A lower bound from overlapping impurity models for an acyclic C₁₄H₁₆ non-Kekulé diradical in the Hubbard model

The molecule is C₁₄H₁₆, with the SMILES [CH2]C(=C)C=CC=CC=CC([CH2])=CC=C. Its 14 carbons, numbered in that order, have one π orbital each, and the 13 bonds are 1–2–3, 4–5–…–11, 12–13–14, 2–4 and 10–12. The Hamiltonian is H = −t Σ hᵢⱼ + U Σ nᵢ↑nᵢ↓, where hᵢⱼ = Σσ (c†ᵢσ cⱼσ + h.c.) hops along a bond. Here t = 1 and U = 1.5, so energies are in units of t.

We bound E₀, the lowest energy of this finite lattice model with 14 π electrons, by writing H as small impurity models plus free electrons.

Bounds are rounded outwards (lower ones down, upper ones up, after a tiny safety margin that can shift even round values). Gaps and their percentages come from the printed numbers.

The Hückel levels are ±2.040, ±1.926, ±1.609, ±1.254, ±0.925, ±0.334 and 0 (twice), so 14 free electrons leave an open shell, with two in the two orbitals at 0. The best determinant found, which breaks spin symmetry with |n↑ − n↓| up to 0.66, gives −11.378 and a matrix-product state of bond dimension 320 gives E₀ ≤ −11.881. The difference, 0.503, serves as the correlation energy.

Let P be the spin-summed density matrix of free electrons at a temperature τ. For τ = 0.3, the best of seven tried for single atoms, the chemical potential is 0.00 and the occupations, each rounded from its full value, are over 1.99 (×2), 1.99, 1.97, 1.91, 1.51, 1.00 (×2), 0.49, 0.09, 0.03, 0.01 and under 0.01 (×2). In P, atom i is tied to just one other orbital, its bath fᵢ ∝ Σ Pᵢⱼcⱼ over j ≠ i. Since 1.5n↑n↓ = 0.75(n − 1)² + 0.75(n − 1), we take from H, for each atom, the two-orbital piece 0.75(nᵢ − 1)² − vΣσ(c†ᵢσfᵢσ + h.c.), with fᵢ normalized. What remains has no interaction, and the lowest energies of all the parts add up to a lower bound, although the fᵢ overlap. A piece's lowest energy is 0.375 − √(0.140625 + 4v²). Below, fᵢ is row i of 100P, rounded and without its smallest entries, for the first of the equivalent atoms; v is tuned; and the slack is the piece's mean in the symmetry-averaged trial state less its bound.

atoms | fᵢ ∝ | v | energy ≥ | slack
1, 3 | 61c₂ − 15c₅ + 6c₇ − 3c₉ | 0.15 | −0.1053 | 0.092
2 | 61c₁ + 61c₃ + 46c₄ − 9c₆ + 3c₈ | 0.84 | −1.3464 | 0.041
4 | 67c₅ + 46c₂ − 18c₇ + 7c₉ − 3c₁₁ | 0.27 | −0.2825 | 0.069
5 | 67c₄ + 59c₆ − 15c₁ − 15c₃ − 14c₈ + 4c₁₀ | 0.43 | −0.5633 | 0.043
6 | 63c₇ + 59c₅ − 18c₉ − 9c₂ + 6c₁₁ + 4c₁₂ | 0.32 | −0.3668 | 0.062
7 | 63c₆ + 59c₈ − 18c₄ − 10c₁₀ + 6c₁ + 6c₃ + 3c₁₃ | 0.33 | −0.3841 | 0.058
8 | 66c₉ + 59c₇ − 17c₁₁ − 14c₅ − 11c₁₂ + 5c₁₄ + 3c₂ | 0.4 | −0.5086 | 0.046
9 | 66c₈ + 48c₁₀ − 18c₆ − 9c₁₃ + 7c₄ − 3c₁ − 3c₃ | 0.28 | −0.2990 | 0.066
10 | 65c₁₁ + 50c₁₂ + 48c₉ − 15c₁₄ − 10c₇ + 4c₅ | 0.66 | −0.9973 | 0.039
11 | 65c₁₀ − 17c₈ − 15c₁₃ + 6c₆ − 3c₄ | 0.17 | −0.1312 | 0.091
12 | 60c₁₃ + 50c₁₀ − 11c₈ + 4c₆ | 0.25 | −0.2501 | 0.114
13 | 74c₁₄ + 60c₁₂ − 15c₁₁ − 9c₉ + 3c₇ | 0.73 | −1.1324 | 0.031
14 | 74c₁₃ − 15c₁₀ + 5c₈ | 0.23 | −0.2185 | 0.087

The 14 pieces add up to at least −6.6908. H's one-body matrix less theirs has eigenvalues e = ±1.1466, ±0.9531, ±0.6563, ±0.3109, ±0.1027, ±0.0018 and 0 (twice), and the remainder is Σ e(n − 1) over those orbitals. With 14 electrons Σ e(n − 1) is at least −6.343, so E₀ ≥ −6.343 − 6.6908 = −13.0338. The 14 pieces' slacks add up to 0.931, which is 81% of the 1.1528 between this and the upper bound.

With P unrounded, τ sets how far the baths reach. A piece can also be a bond with its baths (orthogonalized to it and each other), any one-body terms and tuned shares of U. Each bound is found and verified in about 0.2 s for atoms and 0.8 s for bonds, and gaps are shares of the correlation energy.

τ | neighbours' share of Σ Pᵢⱼ², i ≠ j | E₀ ≥ from 14 atoms | gap | E₀ ≥ from 13 bonds | gap
0.1 | 88% | −13.348 | 292% | −12.274 | 78%
0.2 | 92% | −13.138 | 250% | −12.308 | 85%
0.3 | 95% | −13.037 | 230% | −12.305 | 84%
0.5 | 98% | −13.112 | 245% | −12.234 | 70%
0.7 | 99% | −13.231 | 268% | −12.219 | 67%
1 | 99.6% | −13.347 | 291% | −12.268 | 77%
2 | >99.9% | −13.475 | 317% | −12.340 | 91%

At τ = 0.7, the 14 connected triples with their baths (up to six orbitals, 29 s) give E₀ ≥ −12.065, a gap of 37%. Without baths, the bounds and gaps are −16.177 (854%) for atoms, −14.798 (580%) for bonds, −13.363 (295%) for triples and −12.332 (90%) for connected sets of four. At best, −12.065 ≤ E₀ ≤ −11.881. At other U, the best of those temperatures give:

U | best determinant | E₀ ≤ | τ | E₀ ≥ from atoms | gap | τ | E₀ ≥ from bonds | gap
1 | −12.928 | −13.172 | 0.2 | −13.942 | 316% | 0.1 | −13.390 | 89%
2 | −9.954 | −10.729 | 0.5 | −12.215 | 192% | 0.7 | −11.146 | 54%
4 | −6.061 | −7.357 | 1 | −9.430 | 160% | 1 | −7.902 | 42%
8 | −3.195 | −4.217 | 2 | −5.959 | 170% | 2 | −4.649 | 42%